Raising a lower bound with batches of operators: two S–H σ bonds and one unpaired electron of HS···H···SCH₃ with H1 1.33 Å from S2 and 2.62 Å from S4

The reacting complex HS···H···SCH₃, with H1 1.33 Å from S2 and 2.62 Å from S4, in a straight line. We keep 5 electrons in 7 localized ROHF/cc-pVDZ orbitals of the doublet, and freeze the other 38. Filled in the mean field: 1 = σ(H1–S2), 2 = σ(S2–H3). Half filled: 3 = p(S4). Empty: 4 = σ*(S2–H3), 5 = σ*(H1–S2), 6 = outer π(H1–S2–H3), 7 = outer σ(H1–S2–H3). Outer orbitals lie beyond the valence shells.

Let a_p and b_p remove an up and a down electron from orbital p, and E_pq = a_p†a_q + b_p†b_q. Then H = Σ h_pq E_pq + ½ Σ (pq|rs) (E_pq E_rs − δ_qr E_ps) is defined by these rounded integrals, with h_pq = h_qp and (pq|rs) = (qp|rs) = (rs|pq). Any others are set to zero. That can drop small repulsion integrals, apart from their mean field, which we add to h. With that and the rounding, this H is only a model of the active space. Energies are in millihartree.
h11 = −2240, h22 = −2190, h33 = −1076, h44 = −1408, h55 = −1453, h66 = −1117, h77 = −1023, h12 = −158, h13 = −47, h14 = −73, h15 = 22, h16 = −34, h17 = −177, h23 = −1, h24 = −63, h25 = 75, h26 = −79, h27 = 174, h34 = −1, h35 = 89, h36 = 2, h37 = −56, h45 = 18, h46 = −71, h47 = −10, h56 = 65, h57 = 15, h67 = −28
(11|11) = 635, (11|22) = 362, (11|33) = 188, (11|44) = 352, (11|55) = 545, (11|66) = 464, (11|77) = 417, (22|22) = 638, (22|33) = 134, (22|44) = 546, (22|55) = 351, (22|66) = 462, (22|77) = 420, (33|33) = 463, (33|44) = 133, (33|55) = 190, (33|66) = 154, (33|77) = 158, (44|44) = 525, (44|55) = 341, (44|66) = 422, (44|77) = 386, (55|55) = 525, (55|66) = 423, (55|77) = 384, (66|66) = 470, (66|77) = 394, (77|77) = 377
(12|12) = 15, (14|14) = 15, (15|15) = 130, (16|16) = 68, (17|17) = 58, (24|24) = 129, (25|25) = 15, (26|26) = 66, (27|27) = 59, (45|45) = 14, (46|46) = 27, (47|47) = 31, (56|56) = 28, (57|57) = 30, (67|67) = 13
(11|12) = 20, (11|13) = 27, (11|14) = 17, (11|15) = 50, (11|16) = −48, (11|17) = 108, (11|24) = 60, (11|25) = −29, (11|26) = 56, (11|27) = −23, (11|35) = −23, (11|37) = 26, (11|45) = −14, (11|46) = 44, (11|47) = 29, (11|57) = −44, (22|12) = 19, (22|13) = 19, (22|14) = 28, (22|15) = −58, (22|16) = 51, (22|17) = 34, (22|24) = −44, (22|25) = −18, (22|26) = −27, (22|27) = −116, (22|35) = −21, (22|45) = −14, (22|46) = 13, (22|47) = −40, (22|56) = −48, (22|57) = 19, (22|67) = 15, (33|13) = −17, (33|15) = 32, (33|26) = 12, (33|35) = 30, (33|57) = −27, (44|13) = 18, (44|14) = 18, (44|15) = −57, (44|16) = 24, (44|17) = 30, (44|24) = −55, (44|26) = −20, (44|27) = −66, (44|35) = −20, (44|47) = −31, (44|56) = −28, (44|57) = 15, (55|13) = 18, (55|15) = 60, (55|16) = −32, (55|17) = 61, (55|24) = 58, (55|25) = −19, (55|26) = 29, (55|27) = −24, (55|35) = −22, (55|37) = 20, (55|46) = 25, (55|47) = 21, (55|57) = −34, (66|13) = 22, (66|15) = −23, (66|17) = 55, (66|24) = 24, (66|27) = −53, (66|35) = −22, (66|37) = 14, (66|46) = 19, (66|56) = −16, (77|13) = 17, (77|14) = 13, (77|17) = 47, (77|24) = 13, (77|25) = −13, (77|27) = −47, (77|35) = −19, (77|37) = 14, (77|46) = 17, (77|56) = −17
(12|14) = 13, (12|16) = 18, (12|17) = 12, (12|25) = −13, (12|26) = 20, (14|16) = 20, (14|17) = 14, (14|45) = −13, (15|24) = −22, (15|26) = 12, (15|27) = 16, (15|57) = −18, (16|24) = −14, (16|27) = −16, (16|47) = −14, (16|56) = −13, (17|24) = 14, (17|26) = 17, (17|46) = 13, (24|47) = 16, (25|26) = −22, (25|45) = 13, (26|45) = −12, (26|57) = −13, (27|56) = 14

E₀ is the lowest energy of this finite-basis H for 5 electrons with total spin 1/2. ⟨H⟩ is linear in the moments γ_pq = ⟨E_pq⟩ and Γ(pq|rs) = ⟨E_pq E_rs⟩ − δ_qr γ_ps, the spin-free one- and two-electron reduced density matrices (RDMs). As H is real, we can take the state to be real, with γ_pq = γ_qp and Γ(pq|rs) = Γ(rs|pq) = Γ(qp|sr). Minimizing ⟨H⟩ over all values of the moments that meet a chosen set of necessary conditions is a semidefinite program, and gives a lower bound (the variational 2-RDM method, or bootstrap).

Our operators are the excitations E_pq, the triplet excitations M_pq = √6 b_p†a_q, the singlet pairs S_pq = b_q a_p + b_p a_q, the triplet pairs T_pq = √6 a_q a_p, the hole pairs S† and T†, and c_p = √2 a_p and c†. The square roots only clear fractions. Averaging a state over all directions of its spin leaves γ and Γ unchanged, so we always do so, for trial states too. Then γ and Γ determine the averages of our operators' products.

The N-representability conditions that we impose are:
- Sum rules, two for the number of electrons and one for the total spin: Σ γ_pp = 5, Σ_r Γ(pq|rr) = 4γ_pq and Σ Γ(pq|qp) = −4.
- Box bounds: 0 ≤ γ_pp ≤ 2, 0 ≤ Γ(pp|qq) ≤ 4, and any other γ is within ±1 and Γ within ±2.
- ⟨A†A⟩ ≥ 0 for each single operator A above.
- The square O†O has ⟨O†O⟩ ≥ 0 for every real combination O of the operators in a chosen basis, so that their moment matrix ⟨A†B⟩ is positive semidefinite. It has a block for each type of operator, and the constant 1 counts as type E. Complete blocks give the P (S, T), Q (S†, T†) and G (E, M) conditions.

This H is small enough to diagonalize, so we do that first. To make a trial state, we take the main kets of the exact lowest state, and optimize and round their amplitudes. This trial state, which we don't normalize, gives an upper bound. In its kets, pq creates the singlet pair a_p†b_q† + a_q†b_p†, pp creates a_p†b_p†, and a lone p creates a_p†.
ψ = 500|11 22 3⟩ − 45|11 44 3⟩ − 45|22 55 3⟩ − 14|11 66 3⟩ − 14|22 66 3⟩ − 12|11 77 3⟩ − 12|22 77 3⟩ + 6|11 56 3⟩ + 6|15 24 3⟩ − 5|22 46 3⟩ − 4|11 55 3⟩ − 4|12 44 3⟩ − 4|12 55 3⟩ − 4|15 27 3⟩ − 4|17 26 3⟩ − 4|22 44 3⟩ − 4|22 47 3⟩ + 4|44 55 3⟩ − 3|15 26 3⟩ + 3|16 24 3⟩ + 3|16 27 3⟩ − 3|17 24 3⟩ + 2|11 27 3⟩ − 2|12 66 3⟩
Its energy is U ≈ −6635.783, and its correlation energy, counted from its first ket, is 35. The orbitals hold 1.98, 1.98, 1.00, 0.02, 0.02, 0.00 and 0.00 electrons. By the gap we mean U minus the lower bound, and by a gain or loss a rise or fall of the lower bound. We also solve with complete blocks beforehand, and use that bound and E₀ to judge our progress and decide when to stop.

We start with these operators in the basis:
Complete blocks: E, M
The bound is then −6654.09.

For a large molecule, one solve for each operator is too slow, so here we add batches of up to 6. A candidate is an operator or small group that would give its block a negative eigenvalue at the minimizer, and its square is that of the lowest eigenvector. In each round we shortlist up to 80 candidates, by cheap estimates that use ψ. Choices are made before rounding, and ties or very near ties are broken arbitrarily. Gains, losses and computed bounds follow from the rounded gaps, so a very small gain or loss shows as zero. Moments, matrix entries, weights and other diagnostics are each rounded from unrounded values, so they can disagree in the last digits, or show as zero when small. Numbers are computed in floating point unless they are called proved. Proved bounds are rounded outwards, and the windows between them come from the printed numbers, as do percentages. By the minimizer we mean the optimal moments, taken near their analytic centre if they aren't unique.

If a square averages to −v at the minimizer, forcing it up to zero should raise the bound by about kv²/2, where k is its stiffness. A new operator often gains more than that, since it allows other squares too. One extra solve gives the stiffness of every square: 1/k = gᵀ(∇²Φ)⁻¹g, where g is the gradient of that average with respect to the independent moments, and Φ = −μ Σ log det is the interior-point solver's barrier, summed over the blocks and scalar inequalities, at the central path's point with μ = gap/200.

Candidates can overlap, if they push the minimizer the same way. With C_ij = g_iᵀ(∇²Φ)⁻¹g_j, the overlap of two is C_ij/√(C_ii C_jj), and a batch's joint estimate is the maximum of w·v − wᵀCw/2 over weights w ≥ 0. We fill batches in several ways: by violation per operator, by estimate per operator, by whatever adds most to the joint estimate per operator, and by estimate within each of the two most promising blocks, if that gives a full batch that is new. To offset the factors √6, we divide the violations in blocks M, T and T† by 3 before comparing them. We then solve again for each batch and keep the best. The gains of single candidates and pairs are shown only for comparison, and the pairs are mostly those with the lowest and highest overlaps.

The dual solution is a certificate: it writes ⟨H⟩ as the bound plus nonnegative terms, such as weighted squares. A term's slack is its value in ψ, so the slacks add up to the gap and show where the bound, or ψ, falls short. In a tight certificate, an operator's square can therefore have a large weight only if the operator nearly annihilates ψ. A certificate's split into squares isn't unique, so squares that we quote in different places can come from different splits.

Round 1. The gap is 18.31.
Slack in each block or other part of the certificate, leaving out any that rounds to zero: single operators 2.0, E 9.9, M 6.4.
Terms with most slack, taking at most one from each block: the square of E22 − 0.84 E11 + 0.71 E44 + 0.69 E16 + … with weight 100 has 2.2; the square of M16 − 0.58 M26 − 0.53 M21 + 0.51 M22 + … with weight 23 has 1.4.
The off-diagonal moments that lower the minimizer's energy most, relative to ψ, are Γ(16|16) = −0.13 (−0.05 in ψ; coefficient 68 in ⟨H⟩, counting every term with this moment), Γ(26|26) = −0.13 (−0.05 in ψ; coefficient 66 in ⟨H⟩), Γ(27|27) = −0.13 (−0.05 in ψ; coefficient 59 in ⟨H⟩) and Γ(17|17) = −0.13 (−0.05 in ψ; coefficient 58 in ⟨H⟩).
The candidates in any of the batches:
add | lowest eigenvector of the enlarged matrix | eigenvalue −v | eigenvector's square in ψ | k | kv²/2 | gain
S11, S22, S44, S55 | 0.7 S55 + 0.7 S44 + 0.1 S11 + 0.1 S22 | −0.10 | 0.025 | 290 | 1.5 | 2.06
S16, S27 | 0.7 S16 − 0.7 S27 | −0.0050 | 0.00023 | 26000 | 0.33 | 0.70
S33, S66 | 0.7 S66 + 0.7 S33 | −0.028 | 0.0032 | 7.9 | <0.01 | 0.00
Some pairs of them:
one | other | overlap | gain from both
S11, S22, S44, S55 | S16, S27 | 0.02 | 2.97
S11, S22, S44, S55 | S33, S66 | 0.00 | 4.12
S16, S27 | S33, S66 | 0.00 | 0.74
The batches:
filled by | candidates | sum of estimates | joint estimate | gain
most violated | S11, S22, S44, S55; S33, S66 | 1.5 | 1.5 | 4.12
highest estimates | S11, S22, S44, S55; S16, S27 | 1.83 | 1.8 | 2.97
best joint estimate | S11, S22, S44, S55; S16, S27 | 1.83 | 1.8 | 2.97
We keep S11, S22, S33, S44, S55 and S66. To see why S44 and S22 go together, note that S44|11 44 3⟩ = S22|11 22 3⟩. These kets have amplitudes −45 and 500 in ψ, so they cancel in S44 + 0.09 S22. Its square averages to 0.00081 in ψ, against 0.033 for S44 alone. The new certificate has S22 in the square of S44 + 0.8 S66 + 0.33 S55 + 0.14 S22 + …, with weight 60, and its cross terms with S22 supply 34 of the coefficient 129 of Γ(24|24) in ⟨H⟩.

Round 2. The gap is 14.19.
The candidates in any of the batches:
add | eigenvector | −v | in ψ | k | kv²/2 | gain
S15 | 0.7 S15 + 0.6 S33 − 0.3 S44 − 0.03 S22 + … | −0.014 | 0.0014 | 660 | 0.06 | 0.10
S24 | 0.7 S55 + 0.7 S24 − 0.1 S33 + 0.07 S11 + … | −0.0056 | 0.0014 | 1200 | 0.02 | 0.04
S35 | 0.8 S33 + 0.4 S35 − 0.4 S44 + 0.09 S66 + … | −0.0080 | 0.0022 | 1300 | 0.04 | 0.12
S45 | 0.7 S45 − 0.6 S33 − 0.3 S66 − 0.1 S44 + … | −0.016 | 0.0011 | 16 | <0.01 | 0.10
S46 | 0.7 S46 + 0.6 S55 + 0.2 S66 − 0.2 S33 + … | −0.024 | 0.0055 | 200 | 0.06 | 1.12
S47 | 0.7 S47 − 0.7 S33 + 0.3 S55 + 0.06 S66 + … | −0.018 | 0.0002 | 19 | <0.01 | 0.06
S56 | 0.7 S56 − 0.6 S44 + 0.3 S33 − 0.2 S66 + … | −0.028 | 0.0053 | 110 | 0.04 | 1.45
S57 | 0.7 S33 − 0.7 S57 + 0.05 S66 + 0.05 S55 + … | −0.026 | 0.0005 | 20 | 0.01 | 0.05
S77 | 0.8 S77 + 0.4 S44 + 0.4 S55 + 0.2 S66 + … | −0.070 | 0.013 | 630 | 1.5 | 3.42
T16, T17, T25, T26 | 0.7 T26 − 0.5 T16 − 0.5 T17 − 0.3 T25 | −0.013 | 0.0044 | 4300 | 0.36 | 0.73
T45, T46 | 0.7 T46 + 0.7 T45 | −0.0059 | 0.0011 | 2400 | 0.04 | 0.09
Some pairs of them:
one | other | overlap | gain from both
S15 | S35 | 0.21 | 0.19
S24 | T45, T46 | −0.08 | 0.14
S35 | S45 | 0.03 | 0.23
T16, T17, T25, T26 | T45, T46 | 0.19 | 0.76
The batches:
filled by | candidates | sum of estimates | joint estimate | gain
most violated | S77; S56; S57; S46; S47; S45 | 1.61 | 1.6 | 6.28
highest estimates | S77; T16, T17, T25, T26; S15 | 1.92 | 1.9 | 4.36
best joint estimate | S77; T16, T17, T25, T26; S35 | 1.90 | 2.0 | 4.45
block S only | S77; S15; S46; S56; S35; S24 | 1.72 | 1.7 | 5.97
block T only | T16, T17, T25, T26; T45, T46 | 0.40 | 0.36 | 0.76
We keep S45, S46, S47, S56, S57 and S77. Since S77 takes an electron from the nearly empty outer σ(H1–S2–H3), it nearly annihilates ψ, and its square averages to only 0.0045 there. The new certificate has S77 in the square of S77 + 0.44 S47 + 0.42 S66 + 0.09 S22 + …, with weight 100, and its cross terms with S77 supply 38 of the coefficient 59 of Γ(27|27) in ⟨H⟩.

Round 3. The gap is 7.91.
Terms with most slack: the square of E22 + 0.78 E44 − 0.75 E11 − 0.55 E55 + … with weight 129 has 1.8; the square of S66 + 0.78 S77 − 0.55 S56 + 0.54 S46 + … with weight 88 has 0.8; the square of M11 + 0.94 M77 + 0.8 M47 − 0.73 M56 + … with weight 12 has 0.5.
The candidates in any of the batches:
add | eigenvector | −v | in ψ | k | kv²/2 | gain
S12 | 0.4 S46 + 0.4 S44 + 0.4 S66 − 0.04 S12 + … | −0.0030 | 0.0016 | 20000 | 0.09 | 0.28
S15 | 0.7 S15 + 0.6 S33 − 0.2 S44 + 0.2 S46 + … | −0.015 | 0.0014 | 940 | 0.11 | 0.13
S24 | 0.6 S24 + 0.6 S55 + 0.4 S56 + 0.2 S47 + … | −0.0037 | 0.0016 | 1800 | 0.01 | 0.06
S26 | 0.5 S26 + 0.5 S55 + 0.4 S56 − 0.3 S44 + … | −0.0017 | 0.0019 | 14000 | 0.02 | 0.08
S34 | 0.7 S34 + 0.5 S66 − 0.3 S47 − 0.2 S77 + … | −0.0064 | 0.0048 | 640 | 0.01 | 0.02
S35 | 0.6 S33 + 0.5 S35 − 0.4 S44 + 0.2 S66 + … | −0.0089 | 0.0027 | 1000 | 0.04 | 0.05
S36 | 0.7 S36 − 0.3 S56 − 0.3 S44 − 0.3 S33 + … | −0.0037 | 0.0015 | 2000 | 0.01 | 0.01
S11†, S33†, S55† | 0.7 S11† + 0.7 S33† + 0.07 S55† | −0.013 | 0.0038 | 10 | <0.01 | 0.00
T15, T16 | 0.8 T15 + 0.6 T16 | −0.0030 | 0.00041 | 17000 | 0.08 | 0.15
Some pairs of them:
one | other | overlap | gain from both
S15 | S35 | 0.13 | 0.18
S24 | S26 | −0.14 | 0.13
S24 | S34 | 0.02 | 0.07
S35 | S36 | 0.12 | 0.07
The batches:
filled by | candidates | sum of estimates | joint estimate | gain
most violated | S15; S35; S34; S11†, S33†, S55† | 0.16 | 0.14 | 0.20
highest estimates | S15; S12; S35; T15, T16; S26 | 0.34 | 0.34 | 0.75
best joint estimate | S15; S12; T15, T16; S35; S24 | 0.33 | 0.34 | 0.85
block S only | S15; S12; S35; S26; S36; S34 | 0.28 | 0.29 | 0.61
We keep S12, S15, S24, S35, T15 and T16.

Round 4. The gap is 7.06.
Slack by part: single operators 0.1, E 4.4, M 1.9, S 0.7.
Off the diagonal, the energy is lowered most by Γ(11|17) = −0.012 (0.000 in ψ; coefficient 216 in ⟨H⟩), Γ(15|15) = −0.190 (−0.178 in ψ; coefficient 130 in ⟨H⟩) and γ35 = −0.008 (0.000 in ψ; coefficient 178 in ⟨H⟩).
The candidates in any of the batches:
add | eigenvector | −v | in ψ | k | kv²/2 | gain
S17 | 0.6 S17 − 0.6 S33 + 0.4 S24 − 0.2 S35 + … | −0.0041 | 0.0011 | 1500 | 0.01 | 0.08
S26 | 0.6 S55 + 0.6 S26 + 0.4 S56 − 0.2 S44 + … | −0.0020 | 0.0014 | 7700 | 0.02 | 0.04
S27 | 0.7 S15 + 0.6 S27 + 0.2 S55 − 0.2 S57 + … | −0.0016 | 0.0013 | 8700 | 0.01 | 0.03
S34 | 0.7 S34 − 0.3 S56 + 0.3 S66 − 0.3 S55 + … | −0.0072 | 0.0047 | 610 | 0.02 | 0.02
S36 | 0.7 S36 − 0.5 S55 − 0.2 S56 − 0.2 S47 + … | −0.0054 | 0.0017 | 1400 | 0.02 | 0.02
S37 | 0.5 S37 + 0.5 S44 + 0.4 S15 + 0.3 S56 + … | −0.0032 | 0.00089 | 2900 | 0.01 | 0.03
S67 | 0.7 S67 − 0.6 S33 − 0.3 S35 + 0.2 S44 + … | −0.0065 | 0.00072 | 24 | <0.01 | 0.06
T14 | 0.9 T15 + 0.4 T16 − 0.1 T14 | −0.00046 | 0.00068 | 43000 | <0.01 | 0.02
T17, T24, T26 | 0.6 T26 − 0.5 T17 − 0.5 T24 − 0.2 T15 + … | −0.0068 | 0.0012 | 8300 | 0.19 | 0.36
T27 | 0.7 T27 + 0.6 T16 + 0.3 T15 | −0.0040 | 0.0017 | 11000 | 0.09 | 0.12
T37 | 0.7 T15 − 0.6 T37 + 0.3 T16 | −0.0026 | 0.0023 | 2100 | 0.01 | 0.01
Some pairs of them:
one | other | overlap | gain from both
S17 | S27 | 0.17 | 0.11
S17 | S36 | −0.01 | 0.11
S27 | T27 | 0.15 | 0.14
T17, T24, T26 | T27 | −0.07 | 0.59
The batches:
filled by | candidates | sum of estimates | joint estimate | gain
most violated | S34; S67; S36; S17; S37; S26 | 0.08 | 0.08 | 0.56
highest estimates | T27; T17, T24, T26; S36; S34 | 0.32 | 0.32 | 0.63
best joint estimate | T27; T17, T24, T26; S36; S37 | 0.31 | 0.33 | 0.66
block T only | T27; T17, T24, T26; T37; T14 | 0.29 | 0.30 | 0.71
block S only | S36; S34; S37; S26; S17; S27 | 0.09 | 0.08 | 0.49
We keep T14, T17, T24, T26, T27 and T37. Since T14 takes an electron from the nearly empty σ*(S2–H3), it nearly annihilates ψ, and its square averages to only 0.049 there. The new certificate has T14 in the square of T24 − 0.95 T27 − 0.84 T17 + 0.54 T15 − 0.42 T14 + …, with weight 15, and its cross terms with T14 supply −6.8 of the coefficient −28 of Γ(11|45) in ⟨H⟩.

Round 5. The gap is 6.35.
The candidates in any of the batches:
add | eigenvector | −v | in ψ | k | kv²/2 | gain
S17 | 0.7 S33 − 0.6 S17 − 0.3 S24 + 0.2 S35 + … | −0.0036 | 0.0012 | 1300 | 0.01 | 0.02
S25 | 0.6 S33 + 0.3 S66 − 0.3 S25 + 0.3 S15 + … | −0.0019 | 0.0022 | 1500 | <0.01 | 0.03
S26 | 0.6 S55 + 0.5 S26 + 0.4 S56 + 0.2 S15 + … | −0.0011 | 0.0012 | 9600 | 0.01 | 0.02
S34 | 0.7 S34 + 0.4 S66 + 0.3 S55 + 0.3 S45 + … | −0.0052 | 0.0049 | 450 | 0.01 | 0.01
S36 | 0.7 S36 − 0.4 S55 − 0.3 S77 − 0.2 S56 + … | −0.0062 | 0.0016 | 1500 | 0.03 | 0.03
S37 | 0.6 S37 + 0.4 S44 + 0.4 S56 − 0.3 S66 + … | −0.0034 | 0.00075 | 2700 | 0.02 | 0.04
S67 | 0.7 S67 − 0.6 S33 − 0.3 S35 − 0.2 S45 + … | −0.0050 | 0.00077 | 23 | <0.01 | 0.07
S11†, S55†, S66† | S11† + 0.1 S55† + 0.04 S66† | −0.0038 | 0.0046 | 3500 | 0.03 | 0.04
T25 | 0.6 T17 − 0.5 T26 − 0.3 T15 + 0.2 T25 + … | −0.0016 | 0.0027 | 21000 | 0.03 | 0.07
T36 | 0.7 T15 + 0.4 T16 + 0.4 T24 + 0.3 T36 + … | −0.0012 | 0.0012 | 6500 | <0.01 | 0.02
T45 | 0.6 T45 − 0.6 T37 − 0.4 T26 + 0.3 T27 + … | −0.0018 | 0.0031 | 2100 | <0.01 | 0.03
T46 | 0.5 T16 + 0.5 T24 + 0.4 T15 − 0.4 T46 + … | −0.0011 | 0.0014 | 14000 | 0.01 | 0.02
T56 | 0.5 T17 − 0.5 T24 − 0.5 T26 − 0.3 T56 + … | −0.00094 | 0.0029 | 11000 | <0.01 | 0.02
T67 | 0.7 T67 − 0.5 T27 − 0.4 T16 + 0.3 T26 + … | −0.0015 | 0.0018 | 10000 | 0.01 | 0.03
Some pairs of them:
one | other | overlap | gain from both
S34 | S36 | 0.12 | 0.05
S36 | T67 | 0.15 | 0.06
S11†, S55†, S66† | T25 | −0.11 | 0.13
S11†, S55†, S66† | T45 | 0.01 | 0.07
The batches:
filled by | candidates | sum of estimates | joint estimate | gain
most violated | S36; S34; S67; S17; S37; S25 | 0.07 | 0.06 | 0.23
highest estimates | S36; T25; S37; T67; T46; S17 | 0.11 | 0.09 | 0.25
best joint estimate | S36; T25; S37; S11†, S55†, S66† | 0.11 | 0.11 | 0.21
block S only | S36; S37; S17; S26; S34; S25 | 0.08 | 0.07 | 0.40
block T only | T25; T67; T46; T56; T36; T45 | 0.05 | 0.05 | 0.20
We keep S17, S25, S26, S34, S36 and S37.

With 30 operators added, the bound is −6641.73 and the gap is 5.95. We stop here, because none of the batches that we try next would close even a twentieth of the gap.

To judge what completing one block would gain, we can add up kv²/2 over the negative eigenvectors that it would have at the last minimizer:
block | lowest eigenvalue | Σ kv²/2 | gain
S | −0.012 | 0.08 | 0.62
S† | −0.036 | 0.18 | 1.60
T | −0.0074 | 0.10 | 0.59
T† | 0.011 | 0 | 0.00
Completing every block, which gives all of P, Q and G, would leave a gap of 3.25. Adding the T1 and T2 conditions as well, ⟨O†O + OO†⟩ ≥ 0 for every cubic O, would leave 0.517.

The sum-of-squares certificate for the conditions that we chose, rounded to rational numbers and verified in exact arithmetic, proves E₀ ≥ −6641.74. These are some of its main squares:
weight | operator | slack
392 | E22 + 0.89 E44 + 0.64 E66 − 2.96 + … | 0.7
327 | E24 + 0.21 E11 + 0.19 E55 − 0.42 + … | 0.2
310 | E15 + 0.14 E11 + 0.13 E16 − 0.28 + … | 0.1
219 | E11 + 0.84 E55 + 0.48 E66 − 2 + … | 1.1
76 | M24 − 0.22 M26 + 0.16 M46 + 0.13 M17 + … | 0.1
71 | M15 + 0.24 M16 + 0.18 M17 + 0.13 M25 + … | 0.1
The sum E22 + E44 counts the electrons in σ(S2–H3) and σ*(S2–H3) together, and that number fluctuates much less than its parts: its variance is 0.0085 in ψ, against 0.040 for E22 alone.

With the trial state, we have proved −6641.74 ≤ E₀ ≤ −6635.78, a window of 5.96, or 17% of ψ's correlation energy. Our earlier diagonalization gave E₀ ≈ −6636.21, so the lower bound is off by 5.53 and the upper by 0.43.